Temple's bound for an excited level of H₆⁵⁺ as a piece of the triangular lattice

Nuclei 1–6, each of charge 1, are fixed in the xy plane at (0,1), (1,0), (1,2), (2,1), (4,1) and (6,1), with x in units of 1.5 and y in units of 1.5√3. An electron in ℝ³, at distances r₁, …, r₆ from them, has H = −½Δ − 1/r₁ − … − 1/r₆ in atomic units. We enclose the lowest level E that transforms like z under C₂v, about the centroid, from a trial function's mean ⟨H⟩ and variance σ².

Bounds are rounded outwards (lower ones down, upper ones up), and gaps come from the printed numbers. Each basis's ⟨H⟩ and Eckart's numerator are rounded up, and ρ and Eckart's denominator down.

The point group C₂v makes the sites within {2,3} equivalent. The distances, which the sums use unrounded, are
site | to 1 | to 2 | to 3 | to 4 | to 5 | to 6 | others' charge/distance, summed
1 | 0 | 3 | 3 | 3 | 6 | 9 | 1.28
2 | 3 | 0 | 5.20 | 3 | 5.20 | 7.94 | 1.18
4 | 3 | 3 | 3 | 0 | 3 | 6 | 1.50
5 | 6 | 5.20 | 5.20 | 3 | 0 | 3 | 1.22
6 | 9 | 7.94 | 7.94 | 6 | 3 | 0 | 0.863

All trial functions below have E's symmetry. If ρ is at most the next level of that symmetry, then ⟨(H−E)(H−ρ)⟩ ≥ 0, so E ≥ ⟨H⟩ − σ²/(ρ − ⟨H⟩) once ⟨H⟩ < ρ. Birman–Schwinger with N Sturmian shells on each of the 6 sites and a bounded tail certifies these floors under the first three such levels:
N | lowest | second | third | time
2 | −2.38 | −2.36 | −2.35 | 60 ms
4 | −1.47 | −1.29 | −1.22 | 50 ms
6 | −1.37 | −1.15 | −0.998 | 80 ms
8 | −1.35 | −1.13 | −0.957 | 0.1 s
12 | −1.34 | −1.12 | −0.947 | 1.6 s
14 | −1.339 | −1.118 | −0.9454 | 4.3 s
So take ρ = −1.12.

Now give each site Gaussians with exponents 0.008×2.5ʲ, j = 0–16 for p, 0–7 for d and 2–5 for f, and keep their combinations of that symmetry; the interval integrals take 23 s. Temple uses the Ritz vector, and Lehmann's bound is Temple's maximized over the basis, which grows in j or in angular momentum, whichever gives the smaller σ². The split is the percentage of σ² within 0.12 of a site, from 0.12 to 1.2, and beyond 1.2 (uncertified).
basis | size | ⟨H⟩ | σ² ≤ | split | Temple | Lehmann | its gap/(−E)
p, j≤4 | 25 | −1.3284 | 0.0170 | 1/47/52 | −1.410 | −1.394 | 4.9%
p, j≤6 | 35 | −1.3300 | 0.00963 | 1/19/80 | −1.376 | −1.361 | 2.3%
pd, j≤6 | 77 | −1.33737 | 0.00214 | 5/39/56 | −1.3473 | −1.3468 | 0.70%
pdf, j≤6 | 121 | −1.33786 | 0.000998 | 11/81/8 | −1.3425 | −1.3424 | 0.34%
pdf, j≤8 | 137 | −1.337890 | 0.000129 | 35/24/41 | −1.33849 | −1.33845 | 0.042%
pdf, j≤11 | 152 | −1.337891 | 6.22×10⁻⁵ | 2/14/84 | −1.33818 | −1.33815 | 0.019%
pdf, j≤16 | 177 | −1.337891 | 6.10×10⁻⁵ | <1/15/85 | −1.33818 | −1.33814 | 0.019%
In the last row Temple's bound is 6.10×10⁻⁵/0.218 ≈ 0.00028 under ⟨H⟩, and beats the Sturmian floor −1.339.

Raising the top exponent from 2.0 to 12 divides σ² by 7.7 and lifts Temple's bound by 0.0040, while the unrounded ⟨H⟩ moves by 3×10⁻⁵. In the row p, j≤6, Lehmann's vector cuts Temple's error, measured from −1.337891, 1.6-fold although only 86% of it is the wanted state; 13% is the last row's second Ritz state, at −1.12.

Leaving out some of the 177 functions moves the two unrounded bounds as follows:
left out | ⟨H⟩ rises by | Lehmann falls by
j>8 | 3.2×10⁻⁷ | 0.00031
exponents up to 0.02 | 9.0×10⁻⁷ | 6.5×10⁻⁶
d | 0.0031 | 0.0050
f | 0.00050 | 0.0048
those on {1} | 0.0019 | 0.0020
those on {2,3} | 0.0027 | 0.0051
those on {4} | 0.011 | 0.050
those on {5} | 0.00050 | 0.00066
those on {6} | 5.3×10⁻⁶ | 5.3×10⁻⁵

The second level's floor from N = 2, −2.36, is under E itself and can't serve as ρ. With ρ = −1.29 from N = 4, Temple's last gap would be 0.0013 in place of 0.00028. Lehmann's method with two levels under ρ = −0.946 gives E ≥ −1.33803. Its floor for the second level of this symmetry, with the second Ritz value, puts that level in [−1.11754, −1.11720], which is [0.22035, 0.22083] above E. By Eckart's inequality, at most (⟨H⟩ − E)/(ρ − E) ≤ 0.00014/0.218 ≤ 0.00065 of the last Ritz vector's squared norm lies outside the true state. Altogether −1.33803 ≤ E ≤ −1.337891.